Temple's inequality for hard-core bosons on a Möbius ladder of four rungs

The bonds ⟨ij⟩ are 1–2, 1–5, 1–8, 2–3, 2–6, 3–4, 3–7, 4–5, 4–8, 5–6, 6–7, 7–8. N bosons, at most one to a site, have H = Σ [V nᵢnⱼ − t(bᵢ†bⱼ + bⱼ†bᵢ)]. Enclose the lowest eigenvalue E₀ for
  (a) N = 2; t = 1; V = −4
  (b) N = 2; t = 3; V = 8
  (c) N = 2; t = 2; V = 3

Bounds on energies and overlaps are rounded outwards (lower ones down, upper ones up). Percentages come from the rounded numbers as printed.

(a) No off-diagonal element is positive, so by Perron–Frobenius some ground state is nonnegative and has every symmetry. Up to the site permutations (1 2 3 4 5 6 7 8) and (1 3)(4 8)(5 7), the amplitudes (with their weights) are ψ₁ on 11000000 (8), ψ₂ on 10100000 (8), ψ₃ on 10010000 (8), ψ₄ on 10001000 (4). The weight w counts the configurations that share an amplitude. H is symmetric for the squared norm Σ wψ², and ⟨H⟩ = Σ wψ(Hψ)/Σ wψ². On the amplitudes, H acts as
  (Hψ)₁ = −4ψ₁ − 2ψ₂ − 2ψ₃
  (Hψ)₂ = −2ψ₁ − 2ψ₂ − 2ψ₃
  (Hψ)₃ = −2ψ₁ − 2ψ₂ − 2ψ₄
  (Hψ)₄ = −4ψ₃ − 4ψ₄

Delete row and column 3. What is left maps (3, 2, 1) to (−16, −10, −4), so none of its levels is below the smallest entry-by-entry ratio of the second vector to the first (Barta). By interlacing, the second level of these equations is at least β = −16/3. Then ⟨(H − E₀)(H − β)⟩ ≥ 0 gives E₀ ≥ ⟨H⟩ − σ²/(β − ⟨H⟩), for a state of variance σ² with ⟨H⟩ < β (Temple), while E₀ ≤ ⟨H⟩.

ψ = (4, 3, 3, 4) has Hψ = (−28, −20, −22, −28), and
  ⟨ψ|ψ⟩ = 128 + 72 + 72 + 64 = 336
  ⟨ψ|Hψ⟩ = −896 − 480 − 528 − 448 = −2352
  ⟨Hψ|Hψ⟩ = 6272 + 3200 + 3872 + 3136 = 16480
So ⟨H⟩ = −2352/336 = −7 and σ² = 16480/336 − (2352/336)² ≈ 0.0476. In terms of the three sums, Temple's bound is (β⟨ψ|Hψ⟩ − ⟨Hψ|Hψ⟩)/(β⟨ψ|ψ⟩ − ⟨ψ|Hψ⟩), so E₀ ≥ [−(16/3)·(−2352) − 16480]/[−(16/3)·336 + 2352] = −246/35 ≥ −7.0286.

ψ = (14, 10, 11, 15) has Hψ = (−98, −70, −78, −104), and
  ⟨ψ|ψ⟩ = 1568 + 800 + 968 + 900 = 4236
  ⟨ψ|Hψ⟩ = −10976 − 5600 − 6864 − 6240 = −29680
  ⟨Hψ|Hψ⟩ = 76832 + 39200 + 48672 + 43264 = 207968
So ⟨H⟩ = −29680/4236 = −7420/1059 ≤ −7.0066 and σ² = 207968/4236 − (29680/4236)² ≈ 0.0028. Then E₀ ≥ [−(16/3)·(−29680) − 207968]/[−(16/3)·4236 + 29680] = −9314/1329 ≥ −7.0083. This state's squared overlap with the ground state is at least (β − ⟨H⟩)/(β − E₀) (Eckart), and so by the lower bound at least 0.998.

Hence −7.0083 ≤ E₀ ≤ −7.0066, a gap of 0.057% of the trial energy's depth below the best unsymmetrized configuration (at −4). Numerically (uncertified) E₀ ≈ −7.00701, so the lower bound has 76% of the slack.

(b) Now
  (Hψ)₁ = 8ψ₁ − 6ψ₂ − 6ψ₃
  (Hψ)₂ = −6ψ₁ − 6ψ₂ − 6ψ₃
  (Hψ)₃ = −6ψ₁ − 6ψ₂ − 6ψ₄
  (Hψ)₄ = −12ψ₃ + 8ψ₄

Delete row and column 2. What is left maps (2, 5, 4) to (−14, −36, −28), so β = −36/5.

ψ = (2, 4, 3, 2) has Hψ = (−26, −54, −48, −20), and
  ⟨ψ|ψ⟩ = 32 + 128 + 72 + 16 = 248
  ⟨ψ|Hψ⟩ = −416 − 1728 − 1152 − 160 = −3456
  ⟨Hψ|Hψ⟩ = 5408 + 23328 + 18432 + 1600 = 48768
So ⟨H⟩ = −3456/248 = −432/31 ≤ −13.9354 and σ² = 48768/248 − (3456/248)² ≈ 2.4475. Then E₀ ≥ [−(36/5)·(−3456) − 48768]/[−(36/5)·248 + 3456] = −1244/87 ≥ −14.2989.

ψ = (8, 16, 13, 7) has Hψ = (−110, −222, −186, −100), and
  ⟨ψ|ψ⟩ = 512 + 2048 + 1352 + 196 = 4108
  ⟨ψ|Hψ⟩ = −7040 − 28416 − 19344 − 2800 = −57600
  ⟨Hψ|Hψ⟩ = 96800 + 394272 + 276768 + 40000 = 807840
So ⟨H⟩ = −57600/4108 ≤ −14.0214 and σ² = 807840/4108 − (57600/4108)² ≈ 0.0502. Then E₀ ≥ [−(36/5)·(−57600) − 807840]/[−(36/5)·4108 + 57600] = −1950/139 ≥ −14.0288. This state's squared overlap with the ground state is at least 0.998.

Hence −14.0288 ≤ E₀ ≤ −14.0214, a gap of 0.053% of the trial energy's depth below the best unsymmetrized configuration (at 0). Numerically E₀ ≈ −14.02473, so the lower bound has 55% of the slack.

(c) Now
  (Hψ)₁ = 3ψ₁ − 4ψ₂ − 4ψ₃
  (Hψ)₂ = −4ψ₁ − 4ψ₂ − 4ψ₃
  (Hψ)₃ = −4ψ₁ − 4ψ₂ − 4ψ₄
  (Hψ)₄ = −8ψ₃ + 3ψ₄

Delete row and column 3. What is left maps (1, 2, 1) to (−5, −12, 3), so β = −6.

ψ = (2, 3, 3, 2) has Hψ = (−18, −32, −28, −18), and
  ⟨ψ|ψ⟩ = 32 + 72 + 72 + 16 = 192
  ⟨ψ|Hψ⟩ = −288 − 768 − 672 − 144 = −1872
  ⟨Hψ|Hψ⟩ = 2592 + 8192 + 6272 + 1296 = 18352
So ⟨H⟩ = −1872/192 = −39/4 = −9.75 and σ² = 18352/192 − (1872/192)² ≈ 0.5208. Then E₀ ≥ [−6·(−1872) − 18352]/[−6·192 + 1872] = −89/9 ≥ −9.8889.

ψ = (9, 15, 13, 8) has Hψ = (−85, −148, −128, −80), and
  ⟨ψ|ψ⟩ = 648 + 1800 + 1352 + 256 = 4056
  ⟨ψ|Hψ⟩ = −6120 − 17760 − 13312 − 2560 = −39752
  ⟨Hψ|Hψ⟩ = 57800 + 175232 + 131072 + 25600 = 389704
So ⟨H⟩ = −39752/4056 = −4969/507 ≤ −9.8007 and σ² = 389704/4056 − (39752/4056)² ≈ 0.0254. Then E₀ ≥ [−6·(−39752) − 389704]/[−6·4056 + 39752] ≥ −9.8075. This state's squared overlap with the ground state is at least 0.998.

Hence −9.8075 ≤ E₀ ≤ −9.8007, a gap of 0.069% of the trial energy's depth below the best unsymmetrized configuration (at 0). Numerically E₀ ≈ −9.80258, so the lower bound has 72% of the slack.